A donor in a parabolic dot

The confinement has ω_x = 0.1, ω_y = 0.1 and ω_z = 0.25. In effective atomic units and without spin, H = ½p² + 0.005x² + 0.005y² + 0.03125z² − 1/r. Enclose E, the lowest level with L_z = m = 1 and even parity under z → −z, in the 3D continuum.

Bounds, including intermediate ones, are rounded outwards (lower ones down, upper ones up), and each ε up to which W ≥ 0 is proved is rounded down. Gaps and percentages come from the printed numbers.

Expanded, H = H₀ − 1/r with H₀ = ½p² + 0.005ρ² + 0.03125z², where ρ² = x² + y². Its transverse frequency is 0.1. Its spectrum in the sector starts at E₀ = 2·0.1 + 0.5·0.25 = 0.325.

Dropping the harmonic terms leaves the Coulomb level n = 2, so E ≥ −1/8. The tangent 0.005ρ² ≥ 0.0526 − 0.13875/ρ² turns |m| = 1 into 0.85 and n into 1.85, so dropping the well in z, E ≥ −0.0935. Giving 0.33p² to the attraction puts its level n = 2 at −0.125/0.66. Then H₀ − 0.33p² starts at 0.325·√0.34 ≥ 0.1895. Together, E ≥ 0.0001. From above, the trial function r e^(−λr) with nℓ = 2p has ⟨H⟩ = 0.5λ² − 0.5λ + 0.076875/λ², and λ = 0.8 gives E ≤ 0.0402.

To prove E ≥ ε, show that H − ε has no negative eigenvalue. For a share t of the kinetic energy, write H − ε = [t(p² + λ²)/2 − 1/r] + W. The bracket is diagonal in the Sturmians, which are Coulomb functions with the common exponent λ and ⟨1/r⟩ = 1. Its entries are tλn − 1, with n = radial nodes + ℓ + 1, so only the first few are negative. If W ≥ 0, then W ≥ WP(PWP)⁻¹PW for any projector P (Aronszajn), and with P on a few Sturmians that leaves a finite matrix. For one function φ, with w = ⟨s, Wφ⟩ on each Sturmian s, the determinant changes sign, so that one negative eigenvalue is lifted, if ⟨φ, Wφ⟩ + Σw²/(tλn − 1) < 0. Sturmians left out of a table have w = 0.

Take t = 0.519, λ = 0.9 and ε = 0.0152. Then H₀ − 0.2595p² starts at 0.325·√0.481 ≥ 0.22540. That is at least ε + tλ²/2 = 0.225395, so W ≥ 0. For the single Sturmian φ with nℓ = 2p,
  Wφ = [0.8658/r − 0.4202 + 0.005ρ² + 0.03125z²]φ.
The table has each operator's element between s and φ at λ = 1. By scaling, w is their sum with the weights −0.4202/0.9 ≈ −0.46689, 0.005/0.9³ ≈ 0.0068587 and 0.03125/0.9³ ≈ 0.042867, plus 0.8658 for s = φ.
s (nℓ) | overlap | ρ² | z² | w | tλn − 1 | w²/(tλn − 1)
2p | 2 | 12 | 3 | 0.14293 | −0.0658 | −0.31047
3p | −1 | −18 | −9/2 | 0.15053 | 0.4013 | 0.056465
4p | 0 | 18√10/5 | 9√10/10 | 0.20008 | 0.8684 | 0.046099
4f | 0 | −8√15/5 | 8√15/5 | 0.22314 | 0.8684 | 0.057337
5p | 0 | −6√5/5 | −3√5/10 | −0.047160 | 1.3355 | 0.0016653
5f | 0 | 2√30/5 | −2√30/5 | −0.078890 | 1.3355 | 0.0046602
The last column and ⟨φ, Wφ⟩ = 0.14293 add up to −0.0013 < 0. That lifts the bracket's only negative entry, so E ≥ 0.0152.

A mixture φ = Σ c·s does better, at t = 0.39, λ = 1.1 and ε = 0.016. Then H₀ − 0.195p² starts at 0.325·√0.61 ≥ 0.25383. That covers ε + tλ²/2 = 0.25195. With ⟨X⟩ for ⟨s, Xφ⟩ at λ = 1.1,
  w = ⟨s, Wφ⟩ = 0.671·n·c − 0.621⟨1⟩ + 0.005⟨ρ²⟩ + 0.03125⟨z²⟩.
s (nℓ) | c | ⟨1⟩ | ⟨ρ²⟩ | ⟨z²⟩ | w | tλn − 1 | w²/(tλn − 1)
2p | 20 | 40.91 | 244.0 | 55.19 | 4.380 | −0.142 | −135.1
3p | −5 | −30.381 | −419.66 | −90.367 | 3.879 | 0.287 | 52.43
4p | −1 | 3.551 | 309.5 | 58.96 | −1.499 | 0.716 | 3.138
4f | −1 | −3.6364 | −172.65 | 105.03 | 1.993 | 0.716 | 5.548
5p | 0 | 1.928 | −76.06 | −6.003 | −1.765 | 1.145 | 2.721
5f | 0 | 1.286 | 100.2 | −28.43 | −1.186 | 1.145 | 1.228
6p | 0 | 0 | −20.00 | −9.918 | −0.4099 | 1.574 | 0.11
6f | 0 | 0 | −13.41 | −20.40 | −0.7046 | 1.574 | 0.32
6h | 0 | 0 | 24.10 | −24.10 | −0.6326 | 1.574 | 0.25
7p | 0 | 0 | 10.05 | 3.289 | 0.1530 | 2.003 | 0.012
7f | 0 | 0 | −2.756 | 8.929 | 0.2653 | 2.003 | 0.035
7h | 0 | 0 | −6.956 | 6.956 | 0.1826 | 2.003 | 0.017
Here Σ cw = 67.71 and the last column sums to −69.29. Their total is negative, so E ≥ 0.016.

Now P takes all Sturmians with n ≤ N. The upper bound is Rayleigh–Ritz's in the same shells, with its own λ, and both are checked in interval arithmetic.
N | functions | λ | t | lower | upper | gap/binding | seconds, given λ
2 | 1 | 0.95 | 0.4834 | 0.0152 | 0.041 | 0.084 | 0.01
3 | 2 | 1.2 | 0.344 | 0.0155 | 0.031 | 0.050 | 0.009
4 | 4 | 1 | 0.4478 | 0.01752 | 0.0197 | 0.0071 | 0.01
6 | 9 | 1 | 0.4476 | 0.017713 | 0.01793 | 7.1e-4 | 0.01
8 | 16 | 1.2 | 0.3415 | 0.0177593 | 0.0177763 | 5.5e-5 | 0.01
11 | 30 | 1.5 | 0.2366 | 0.01776636 | 0.01776696 | 2.0e-6 | 0.02
15 | 56 | 2 | 0.14 | 0.0177667764 | 0.0177667817 | 1.7e-8 | 0.01
The binding energy obeys 0.3072332183 ≤ E₀ − E ≤ 0.3072332236, and relative gaps use its lower end. The earlier lower bounds fall short of the best upper one by 46% (free atom), 36% (tangent), 5.8% (shared kinetic energy), 0.84% (one-function projection) and 0.58% (mixture).

Perturbation theory from −1/8 adds 0.3075 at first order, and −1.109 (ℓ = 1) and −0.4586 (ℓ = 3) at second order. Its total, −1.39, is below the best lower bound by 458% of the binding energy.

Keeping only the lowest angular momenta, at N = 8 and the same λ, with t searched afresh:
max ℓ | its weight in ψ at N = 15 (uncertified) | lower | upper
1 | 0.9788 | 0.0170 | 0.029
3 | 0.0205 | 0.017750 | 0.01834
5 | 6.3e-4 | 0.0177590 | 0.017802

At N = 8 and λ = 1.2, a small t leaves more Sturmians with tλn < 1, and a large t makes W ≥ 0 fail sooner:
t | 1/(tλ) | W ≥ 0 is proved up to ε = | lower
0.03 | 27.8 | 0.2984 | none found
0.09 | 9.26 | 0.2452 | none found
0.2 | 4.17 | 0.1466 | 0.017682
0.3415 | 2.44 | 0.0178 | 0.0177593
0.67 | 1.24 | −0.2958 | −0.296

The best Ritz function's moments (uncertified), with the first trial's in brackets, are ⟨1/r⟩ ≈ 0.369 (0.400), ⟨ρ²⟩ ≈ 10.3 (9.38) and ⟨z²⟩ ≈ 1.59 (2.34).

Other levels, bounded the same way:
sector | level | lower | upper | level − E ≥ | ≤
m = 0, even in z | 1 | −0.46390 | −0.46389 | −0.48167 | −0.48165
m = 0, odd in z | 1 | 0.11611 | 0.11612 | 0.09834 | 0.09836
m = 1, odd in z | 1 | 0.32852 | 0.32853 | 0.31075 | 0.31077

The sector's lowest level of H + gρ² is concave in g, and its slope is the mean ⟨ρ²⟩. So the chords between lower bounds at ±g and E ≤ 0.0177667817 enclose that mean.
g | lower at g | lower at −g | mean ≥ | ≤
0.002 | 0.0374202579 | −0.0042036013 | 9.8 | 11.0
0.0001 | 0.0187966346 | 0.0167312720 | 10.298 | 10.356
0.00002 | 0.0179731961 | 0.0175601309 | 10.320 | 10.333